Where Temple's bound loses for ¹Σ⁺ and ³Π in He₄H₂⁸⁺ (line, R = 1.25 bohr)

Two electrons move in the continuum around fixed nuclei: He(1), He(2), He(3), H(1), He(4) and H(2) lie on a line in that order, with spacing R, where R = 1.25. In atomic units Ĥ = h₁ + h₂ + 1/r₁₂, with h = −∇²/2 − 2/r_He(1) − 2/r_He(2) − 2/r_He(3) − 1/r_H(1) − 2/r_He(4) − 1/r_H(2). Energies omit the nuclear repulsion, 3·2/1.25 + 2·4/1.25 + 1/2.5 + 2/2.5 + 2·4/2.5 + 2·2/3.75 + 4/3.75 + 2/5 + 4/5 + 2/6.25 ≈ 19.253. The point group is C∞v, of whose rotations about the z axis only multiples of 45° are used to sort the states. In each of the sectors ¹Σ⁺ (totally symmetric) and ³Π (transforming like x), the levels are E₀ ≤ E₁ ≤ …, with each multiplet counted once. How is a trial function's residual spread over kinetic energy, and what does weighting it gain?

Bounds are rounded outwards (lower ones and ρ down, upper ones up), and gaps and percentages come from the printed numbers. Gaps, w and w·m are rounded up, and shares of ‖r‖² down.

Certified lower bounds on the levels of h include −6.717 (1σ), −5.878 (2σ), −5.472 (3σ), −3.948 (1π) and −3.394 (2π). Their sums bound the levels of Ĥ, as the repulsion is positive. Bazley's projection, 1/r₁₂ ≥ (Q r₁₂ Q)⁻¹ with Q spanned by the pairs of 32 orbitals, restores part of it:

sector | some low configurations without repulsion | Bazley's E₀ ≥ | Bazley's E₁ ≥
¹Σ⁺ | (1σ)² −13.434, 1σ 2σ −12.595, 1σ 3σ −12.189 | −12.478 | −11.925
³Π | 1σ 1π −10.665, 1σ 2π −10.111, 2σ 1π −9.826 | −10.069 | −9.664

For a normalized ψ of K symmetrized correlated Gaussians, λ = ⟨Ĥ⟩ is an upper bound and r = (Ĥ − λ)ψ is the residual. If λ < ρ ≤ E₁, then (Ĥ − E₀)(Ĥ − ρ) ≥ 0, which gives Temple's E₀ ≥ λ − ‖r‖²/(ρ − λ). Even with half its kinetic energy, h is certified to stay above −10.9. So with T the electrons' kinetic energy and any s > 0, Ĥ + c ≥ (T + s)/2 for c = 21.8 + s/2. Dividing the product by Ĥ + c discounts the residual's short wavelengths, and gives the weighted bound E₀ ≥ λ − μ(ρ + c)/(ρ − λ) for a certified μ ≥ 2⟨r|(T + s)⁻¹|r⟩. Both norms are rounded up far enough to cover the rounding of λ.

Both norms come from m(t) = ⟨r|exp(−tT)|r⟩, in which kinetic energies above about 1/t are damped: ‖r‖² = m(0), and μ must be at least 2∫exp(−st)m(t)dt over t > 0. That integrand is convex, so trapezoids overestimate it, and any μ ≥ Σ w·m will do. The weight w is exp(−st) times the lengths of the intervals beside t, with 2/s for the unbounded one. Each sector's first table has m for several bases, and that sum for the largest, all rounded up. Its second compares some smaller bases' gaps with their error, estimated by the height δ of their λ above the best one.

¹Σ⁺ has ρ = −11.925, s = 5 and c = 24.3:

t | m, K = 16 | m, K = 64 | m, K = 256 | w | w·m
0 | 5.51 | 2.06 | 0.381 | 2.00×10⁻⁵ | 7.62×10⁻⁶
2×10⁻⁵ | not computed | not computed | 0.0541 | 0.000100 | 5.41×10⁻⁶
0.0001 | not computed | 0.766 | 0.0193 | 0.000480 | 9.27×10⁻⁶
0.0005 | 2.61 | 0.333 | 0.00594 | 0.00190 | 1.13×10⁻⁵
0.002 | 1.32 | 0.138 | 0.00203 | 0.00941 | 1.92×10⁻⁵
0.01 | 0.451 | 0.0381 | 0.000548 | 0.0457 | 2.51×10⁻⁵
0.05 | 0.114 | 0.00756 | 9.10×10⁻⁵ | 0.148 | 1.35×10⁻⁵
0.2 | 0.0188 | 0.00100 | 9.92×10⁻⁶ | 0.203 | 2.02×10⁻⁶

The sum is at most 9.35×10⁻⁵. With μ = 9.35×10⁻⁵ and λ = −12.24649 the gap is 9.35×10⁻⁵·12.375/0.32149 ≤ 0.00360, against Temple's 0.381/0.32149 ≤ 1.19. So E₀ ∈ [−12.25009, −12.24649].

K | λ | δ | ‖r‖² | μ | Temple gap/δ | weighted gap/δ
4 | −12.004 | 0.242 | 9.82 | 0.308 | 514 | 199
8 | −12.140 | 0.106 | 7.72 | 0.155 | 339 | 84
16 | −12.205 | 0.0415 | 5.51 | 0.0616 | 474 | 66
32 | −12.234 | 0.0125 | 3.74 | 0.0227 | 968 | 73

³Π has ρ = −9.664, s = 5 and c = 24.3 (its Gaussians also reach ³Φ, which Bazley's bound puts above −8.947):

t | m, K = 16 | m, K = 64 | m, K = 256 | w | w·m
0 | 3.02 | 1.09 | 0.241 | 2.00×10⁻⁵ | 4.82×10⁻⁶
2×10⁻⁵ | not computed | not computed | 0.0374 | 0.000100 | 3.74×10⁻⁶
0.0001 | not computed | not computed | 0.0144 | 0.000480 | 6.92×10⁻⁶
0.0005 | not computed | 0.169 | 0.00582 | 0.00190 | 1.11×10⁻⁵
0.002 | 0.776 | 0.0745 | 0.00267 | 0.00941 | 2.52×10⁻⁵
0.01 | 0.277 | 0.0259 | 0.000979 | 0.0457 | 4.48×10⁻⁵
0.05 | 0.0879 | 0.00639 | 0.000225 | 0.148 | 3.33×10⁻⁵
0.2 | 0.0181 | 0.000861 | 3.11×10⁻⁵ | 0.203 | 6.32×10⁻⁶

The sum is at most 0.000137. With μ = 0.000137 and λ = −9.92282 the gap is 0.000137·14.636/0.25882 ≤ 0.00775, against Temple's 0.241/0.25882 ≤ 0.932. So E₀ ∈ [−9.93057, −9.92282].

K | λ | δ | ‖r‖² | μ | Temple gap/δ | weighted gap/δ
4 | −9.742 | 0.181 | 5.02 | 0.164 | 356 | 170
8 | −9.842 | 0.0808 | 4.45 | 0.103 | 309 | 105
16 | −9.892 | 0.0308 | 3.02 | 0.0430 | 430 | 90

At most 2.72 m(t) of ‖r‖² can lie at kinetic energies T < 1/t, so the rest lies higher. That share is shown for the largest basis, using a lower bound on its ‖r‖². The table also gives the factors by which the error and the two norms fall as K grows, and the enclosure's width relative to the ionization energy (the ion's ground energy, from a separate trial function, less this level's upper bound: −6.613 + 12.246 = 5.633 for ¹Σ⁺, −6.613 + 9.922 = 3.309 for ³Π).

sector | share of ‖r‖² | K | δ falls by | μ by | ‖r‖² by | width | seconds for the largest basis
¹Σ⁺ | 1 − 2.72·0.0193/0.380 ≥ 86% at T > 10000 | 8 → 32 | 8.5 | 6.8 | 2.1 | 0.064% | 62
³Π | 1 − 2.72·0.0144/0.240 ≥ 83% at T > 10000 | 4 → 16 | 5.9 | 3.8 | 1.7 | 0.23% | 140